Consistent marginals for the spin-1 Ising sawtooth chain with a field along z and biquadratic exchange

Each cell n ∈ ℤ has spins aₙ and bₙ of length 1 (ħ = 1), and

H = Σₙ [aˣₙbˣₙ + bˣₙaˣₙ₊₁ + 0.5 aˣₙaˣₙ₊₁ − 1.5 (aᶻₙ + bᶻₙ) − (aₙ·bₙ)² − (bₙ·aₙ₊₁)²].

Bound the ground-state energy per cell, e, by requiring a cluster's density matrix to look translation invariant.

Gaps and percentages come from the printed, rounded numbers, unless stated otherwise.

On the consecutive sites a₁, b₁, a₂, b₂ (written a₁…b₂), sharing each term equally among its copies gives

K = (1/2) (aˣ₁bˣ₁ + aˣ₂bˣ₂ + aˣ₁aˣ₂) + bˣ₁aˣ₂ − (3/4) (aᶻ₁ + aᶻ₂ + bᶻ₁ + bᶻ₂) − (1/2) [(a₁·b₁)² + (a₂·b₂)²] − (b₁·a₂)²,

whose translates add up to H. The sectors of K begin at −7.7614 for even parity of the number of steps down from all spins up and −7.162 for odd. So e ≥ −7.762 (bounds are verified and rounded outwards). Averaged over translations, the true state has the same reduced density matrix (marginal) on a₁b₁ and a₂b₂, and minimizing ⟨K⟩ under that condition raises the bound to −7.013. To see what matters, each row below requires one more operator to have the same mean on all its copies in the cluster. Each was picked for its gain and simplicity, from up to 13 tried at that step. Any last rows that gained almost nothing are left out.

operator | copies' means in the previous optimal density matrix | e ≥ | part of the full gain so far | lost if only this row is dropped (from unrounded values)
aᶻₙ | 0.95, 0.03 | −7.349 | 55% | 13%
bᶻₙ | −0.04, 0.79 | −7.156 | 81% | 15%
(aᶻₙ)²bᶻₙ | 0.192, 0.113 | −7.120 | 86% | 6%
(bˣₙ)² | 0.86, 0.95 | −7.084 | 91% | 3%
aᶻₙ(bᶻₙ)² | 0.125, 0.194 | −7.058 | 94% | 5%
(aˣₙ)² | 0.95, 0.86 | −7.037 | 97% | 3%

The multipliers of these conditions add terms that cancel between translates. Rounded, they give the certificate

K′ = 0.5 aˣ₁bˣ₁ + 0.5 aˣ₂bˣ₂ + bˣ₁aˣ₂ + 0.5 aˣ₁aˣ₂ + 0.4 aᶻ₁ − 1.9 aᶻ₂ − 2 bᶻ₁ + 0.5 bᶻ₂ − 0.5 (a₁·b₁)² − 0.5 (a₂·b₂)² − (b₁·a₂)² + 0.9 (aᶻ₁)²bᶻ₁ − 0.9 (aᶻ₂)²bᶻ₂ − 0.5 (bˣ₁)² + 0.5 (bˣ₂)² − 0.9 aᶻ₁(bᶻ₁)² + 0.9 aᶻ₂(bᶻ₂)² + 0.4 (aˣ₁)² − 0.4 (aˣ₂)².

The sectors of K′ begin at −7.0692 for even parity and −6.962 for odd. So e ≥ −7.070. The last row's −7.037 uses the multipliers before rounding, and the full −7.013 uses all the conditions, in separate certificates.

Matrix-product states of bond dimension χ give e ≤ −6.376 (χ = 2), −6.791 (χ = 4), −6.817 (χ = 8) and −6.819 (χ = 16 to 32). The best product state found has −5.948, so the correlation energy is about 0.871. The table's three lower bounds impose no condition, equal means for the terms of H, and equal marginals. The gap from the third to −6.819 is given relative to the correlation energy.

best cluster tried of each length | states | no condition | terms of H | marginals | gap | time
a₁b₁a₂ | 27 | −7.487 | −7.487 | −7.487 | 77% | 0.3 s
a₁…b₂ | 81 | −7.762 | −7.154 | −7.013 | 22% | 0.05 s
b₁…b₃ | 243 | −7.267 | −7.009 | −6.903 | 9.6% | 0.4 s

Hence −6.903 ≤ e ≤ −6.819. The lower bound comes from the marginals on b₁…b₃, by a separate certificate that is not printed. On b₁…b₃, operators outside H close 56% of the gap left at −7.009.

uncertified mean (a selection) | optimum on 4 spins | on 5 | trial state
aˣₙbˣₙ | −0.656 | −0.601 | −0.567
bˣₙaˣₙ₊₁ | −0.655 | −0.601 | −0.567
aˣₙaˣₙ₊₁ | 0.442 | 0.379 | 0.292
aᶻₙ | 0.147 | 0.224 | 0.265
bᶻₙ | 0.110 | 0.192 | 0.227
(aₙ·bₙ)² | 2.756 | 2.633 | 2.547
(bₙ·aₙ₊₁)² | 2.781 | 2.633 | 2.547
(aᶻₙ)²bᶻₙ | 0.091 | 0.131 | 0.171

The optimum has entropy 0.27 bits on a₁…b₂ but 1.64 on a₁b₁, a drop that no translation-invariant state can have. On b₁…b₃ the drop is 1.0 bits.

With coefficient g on O = (aₙ·bₙ)² + (bₙ·aₙ₊₁)², equal marginals within b₁…b₃ and freshly optimized trial states with χ ≤ 16 give:

g | e ≥ | e ≤ | product state | gap | ⟨O⟩ at the optimum | in the trial state
−0.25 | −3.74378 | −3.74341 | −3.53107 | 0.17% | 2.482 | 2.476
−0.5 | −4.516 | −4.505 | −4.228 | 4.0% | 3.854 | 3.768
−1 | −6.903 | −6.819 | −5.948 | 9.6% | 5.265 | 5.094
−1.5 | −9.624 | −9.447 | −7.821 | 11% | 5.567 | 5.363
−2 | −12.436 | −12.156 | −9.750 | 12% | 5.661 | 5.460